Young-diagram inequalities for an SU(4) strip with three sites, one triangle and one pentagon per cell

For each n ∈ ℤ, the sites aₙ, bₙ and cₙ have four states (colours), P swaps two sites, and

H = Σₙ [P(aₙ, bₙ) + 2 [P(aₙ, cₙ) + P(cₙ, aₙ₊₁) + P(bₙ, bₙ₊₁)] + P(cₙ, cₙ₊₁)].

Bound the ground-state energy per cell, e, in exact rationals.

Bounds are rounded outwards (lower ones down, upper ones up), but values after ≈ are rounded to the nearest. The gap and percentages come from the printed bounds.

Averaged over n, let x = ⟨P(aₙ, bₙ)⟩, y = ⟨P(aₙ, cₙ) + P(cₙ, aₙ₊₁)⟩/2, z = ⟨P(bₙ, bₙ₊₁)⟩ and u = ⟨P(cₙ, cₙ₊₁)⟩, so that e = x + 4y + 2z + u. A block here is two groups of sites, with one coupling inside each and one between them. The sum P(A) of all swaps in a group equals Σ(column − row) over the boxes of its Young diagram, which has at most four rows and is written by row lengths. The swaps across are P(A; B) = P(A ∪ B) − P(A) − P(B), and α⊗β → γ gives the diagrams of A, B and A ∪ B. A block's lowest level, averaged over its images under the lattice's symmetries, is a linear inequality on the means, and a linear program combines these.

Single bonds give x ≥ −1, y ≥ −1, z ≥ −1 and u ≥ −1, so e ≥ −1 − 4 − 2 − 1 = −8. Such blocks of three or four gain nothing in x, y, z and u alone.

Blocks of up to five sites:
- P(c₁, a₂, a₃, c₃; c₂) is least for [211]⊗[1] → [2111], at −5 + 2 = −3, so y + u ≥ −3/2 (the last optimum had −2).
- 2P(c₁, c₂; a₂) − P(c₁, c₂) is least for [11]⊗[1] → [111], at 2(−3 + 1) − (−1) = −3, tied with [2]⊗[1] → [21], so 4y − u ≥ −3.
Then e = x + (8/5)(y + u) + (3/5)(4y − u) + 2z ≥ −1 − 12/5 − 9/5 − 2 = −36/5 = −7.2. An optimal point is x = −1, y = −9/10, z = −1, u = −3/5. Such blocks of six gain nothing in x, y, z and u alone.

Bring in the uncoupled p = ⟨P(bₙ, cₙ) + P(cₙ, bₙ₊₁)⟩/2, which must cancel in the end:
- 3P(c₁, b₂, c₂; a₂) − P(c₁, b₂, c₂) is least for [111]⊗[1] → [1111], at 3(−6 + 3) − (−3) = −6, tied with [21]⊗[1] → [211] and [3]⊗[1] → [31], so 3x + 6y − u − 2p ≥ −6.
- P(c₁, a₂, b₂, a₃, c₃; c₂) is least for [221]⊗[1] → [2211], at −5 + 2 = −3, tied with [311]⊗[1] → [3111], so 2y + 2u + p ≥ −3.
Then e = (1/3)(3x + 6y − u − 2p) + (2/15)(y + u) + (2/15)(4y − u) + (2/3)(2y + 2u + p) + 2z ≥ −2 − 1/5 − 2/5 − 2 − 2 = −33/5 = −6.6. An optimal point is x = −2/5, y = −9/10, z = −1, u = −3/5, p = 0.

Bring in the uncoupled q = ⟨P(aₙ, bₙ₊₁) + P(bₙ, aₙ₊₁)⟩/2, r = ⟨P(aₙ, aₙ₊₁)⟩ and t = ⟨P(bₙ, bₙ₊₂)⟩, which must cancel in the end:
- P(b₁, b₂, c₂, a₃; a₂, b₃) is least for [211]⊗[2] → [2211], at −5 + 2 − 1 = −4, tied with [22]⊗[11] → [2211], [22]⊗[2] → [222] and [31]⊗[11] → [3111], so 2x + y + z + p + q + r + t ≥ −4.
- P(a₁, c₁, b₂, c₂, a₃; a₂) is least for [221]⊗[1] → [2211], at −5 + 2 = −3, tied with [311]⊗[1] → [3111], so x + 2y + 2r ≥ −3.
- 3P(b₁, a₂, b₃; b₂) − P(b₁, a₂, b₃) is least for [111]⊗[1] → [1111], at 3(−6 + 3) − (−3) = −6, tied with [21]⊗[1] → [211] and [3]⊗[1] → [31], so 3x + 6z − 2q − t ≥ −6.
- 2P(a₁, a₂; c₁) − P(a₁, a₂) is least for [11]⊗[1] → [111], at 2(−3 + 1) − (−1) = −3, tied with [2]⊗[1] → [21], so 4y − r ≥ −3.
- 2P(b₁, b₃; b₂) − P(b₁, b₃) is least for [11]⊗[1] → [111], at 2(−3 + 1) − (−1) = −3, tied with [2]⊗[1] → [21], so 4z − t ≥ −3.
Then e = (14/83)(2x + y + z + p + q + r + t) + (7/83)(3x + 6y − u − 2p) + (13/83)(x + 2y + 2r) + (7/83)(3x + 6z − 2q − t) + (90/83)(y + u) + (40/83)(4y − r) + (82/83)z + (7/83)(4z − t) ≥ −56/83 − 42/83 − 39/83 − 42/83 − 135/83 − 120/83 − 82/83 − 21/83 = −537/83 ≈ −6.4699. An optimal point is x = −32/83, y = −143/166, z = −1, u = −53/83, p = 13/83, q = −13/166, r = −37/83, t = −1.

All two-group blocks of up to six among seven consecutive sites (ordered a₁, b₁, c₁, a₂, …), with 13 unknowns, give e ≥ −1668/259 ≈ −6.4402 from 12 inequalities, a separate certificate that is not printed. The uncoupled p, q, r and t were picked with hindsight, by trying subsets of the means in this program's certificate.

From above, take products of antisymmetrized blocks. A swap is −1 inside one, and between blocks its mean is the chance of equal colours. Periods of 1, 2, 3 and 4 cells were searched.
- Single sites, repeated every two cells: give colour 1 to a₁, a₂, colour 2 to b₁, c₁ and colour 3 to b₂, c₂. Then x = 0, y = 0, z = 0 and u = 0, so e ≤ 0.
- Pairs, repeated every four cells: antisymmetrize b₁b₂ in colours {1, 2}, c₁a₂ in colours {2, 3}, c₂a₃ in colours {1, 4}, b₃b₄ in colours {3, 4}, c₃a₄ in colours {2, 3} and c₄a₅ in colours {1, 4}. Then x = 1/4, y = (−4×1 + 4×0)/8 = −1/2, z = (−2×1 + 2×0)/4 = −1/2 and u = 0, so e ≤ −11/4 = −2.75.
- Up to four sites, repeated every four cells: antisymmetrize b₁b₂ in colours {1, 2}, c₁a₂c₂a₃ in a singlet, b₃b₄ in colours {3, 4} and c₃a₄c₄a₅ in a singlet. Then x = 1/4, y = (−6×1 + 2×1/4)/8 = −11/16, z = (−2×1 + 2×0)/4 = −1/2 and u = (−2×1 + 2×1/4)/4 = −3/8, so e ≤ −31/8 = −3.875.

Numerically, weighted clusters of 8 sites certify e ≥ −5.958 (0.8 s for the best cluster tried), and a matrix-product state of bond dimension 32 certifies e ≤ −4.919 (24 s). The gap between the rational bounds −1668/259 (from all two-group blocks) and −31/8 is 2.57, about 37% of the best upper bound's depth below the infinite-temperature energy of 2.

The matrix-product state has x = −0.045, y = −0.778, z = −0.699, u = −0.364, p = 0.232, q = 0.320, r = −0.211 and t = −0.172 (uncertified).

With coupling J on the x and u bonds, e = Jx + 4y + 2z + Ju. Leaving out the uncoupled pairs, the inequalities above give:

J | optimal x, y, z, u | e ≥
0 to 4 | −1, −9/10, −1, −3/5 | −28/5 − (8/5)J
4 to 8 | −1, −1/2, −1, −1 | −4 − 2J